The number of promoted electrons in bromomethane from density matrices under an energy cap

Bromomethane, H₃CBr, has C–Br in that order along the threefold axis z, and one H in the yz plane. It has C–H = 1.10 Å, C–Br = 1.95 Å and ∠HCBr = 108°. Ĥ is the Coulomb Hamiltonian of 10 electrons (34 more are frozen) in 8 orbitals: 5e⁴ 10a₁² 6e⁴ of Hartree–Fock (RHF) in cc-pVDZ, and the lowest 3 of the 4 virtual combinations closest to the STO-3G space. Its rounded integrals define a finite-basis problem, not the continuum one. Energies are in mEh, with totals counted from E(RHF) = −2612.000 Eh. The Fock levels are 5e −606 (52% on C), 10a₁ −501 (60% on Br), 6e −398 (94% on Br), 11a₁ 284 (57% on C) and 7e 601 (53% on H). Percentages are uncertified weights of orbitals on sets of like atoms and, below, of vectors in excitations i → a of the RHF determinant (only the largest are listed).

ψ is the lowest of 606 ¹A′ states (in Cs), and A is the number of promoted electrons, the total occupation of the orbitals that RHF leaves empty. Operators are projected on these states. Enclose ⟨A⟩ in ψ by semidefinite programs over the 583 elements of the one- and two-electron density matrices, given the electron number N, the spin S and an upper bound U on the energy. Bounds are rounded outwards. Widths are taken from the printed bounds; other table entries, intermediate steps and diagnostics use unrounded values.

The one-electron matrix of A has the rounded eigenvalues 0 (×5), 1 (×3). Filling the unrounded ones from either end with 5 pairs gives A₋ = 0 ≤ A ≤ A₊ = 6. Every state has ⟨O†O⟩ ≥ 0 for O ~ aa (D), a†a† (Q) and a†a (G), and ⟨O†O + OO†⟩ ≥ 0 for aaa (T1) and a†aa (T2). For O ~ a†a that keep its spin and spatial symmetry, the eigenstate ψ also obeys 13 Brillouin equations ⟨[Ĥ, O]⟩ = 0 (B) and, being the lowest, stability, ⟨[O†, [Ĥ, O]]⟩ ≥ 0 (St). So ⟨A⟩ lies between the extremes of A over all density matrices that pass these tests and have ⟨Ĥ⟩ ≤ U; no gap is needed. With U = −41.37, from full CI, verified dual solutions give these intervals, whose widths are in units of 0.0575, the distance from RHF's 0 to the uncertified true 0.0575:
conditions | largest block | seconds | energy ≥ | ⟨A⟩ | width
D and occupations ≤ 2 | 21 | 0.96 | −4021 | [A₋, 5.96] | 100
DQ | 21 | 1.4 | −149 | [0.00, 0.80] | 14
DQG | 34 | 3.5 | −45.4 | [0.030, 0.110] | 1.4
DQG + B | 34 | 3.5 | −45.4 | [0.030, 0.110] | 1.4
DQG + T1 + T2 | 260 | 130 | −41.430 | [0.0533, 0.0625] | 0.16
DQG + T1 + T2 + B | 260 | 130 | −41.430 | [0.0533, 0.0624] | 0.16

B removes under 3% of the DQG width. It cannot raise the energy bound, since the relaxed set is closed under orbital rotations. T1 and T2 take the distance from that bound to U from 4.03 to 0.06, for which a square-root law predicts a width of 0.08×√(0.06/4.03) ≈ 0.0098; it is 0.0092. Keeping occupations between 0 and 2, DQG + B gives [0.02, 0.13] without D, [0.02, 0.16] without Q and [0.00, 0.80] without G.

On states of this N and S, with the squares O†O sorted by O's spin, the DQG certificates read, with rounded multipliers, A − 0.030 ⪰ 0.00336(U − Ĥ) + squares, whose mean in ψ includes 55% from singlet G, 14% from singlet Q and 14% from triplet G; and 0.110 − A ⪰ 0.00663(U − Ĥ) + squares, whose mean in ψ includes 55% from singlet G, 20% from singlet Q and 11% from triplet G. DQG's extreme one-electron density matrices (uncertified) differ most in:
element | of A | at the minimum | in ψ | at the maximum
11a₁ | 1 | 0.013 | 0.028 | 0.059
10a₁ | 0 | 1.988 | 1.973 | 1.944
10a₁–11a₁ | 0 | 0.014 | 0.026 | 0.045
7e (one orbital) | 1 | 0.009 | 0.015 | 0.025
The minimum has |⟨[Ĥ, O]⟩| = 8.2 for the rotation of 10a₁ into 11a₁, and a violated doublet T2 condition, led by a†(7e) a(5e) a(7e). The maximum has |⟨[Ĥ, O]⟩| = 14 for the rotation of 10a₁ into 11a₁, and a violated doublet T2 condition, led by a†(7e) a(5e) a(7e).

Looser caps give these intervals, beside the extremes over genuine states under the same cap:
cap U | all ¹A′ states (uncertified) | DQG | DQG + B | DQG + B + St
none | – | [A₋, A₊] | [A₋, 5.82] | [A₋, 4.25]
0 (RHF) | [0.00, 0.25] | [A₋, 0.28] | [A₋, 0.28] | [A₋, 0.28]
−40.3 (CISD) | [0.040, 0.079] | [0.027, 0.117] | [0.027, 0.117] | [0.027, 0.117]
−41.37 (full CI) | [0.0562, 0.0588] | [0.030, 0.110] | [0.030, 0.110] | [0.030, 0.110]

With no cap, B and St leave 71% of DQG's interval, and B alone 97%. Every other configuration has A ≥ 1, so the RHF determinant has a weight of at least 0.9376 in ψ.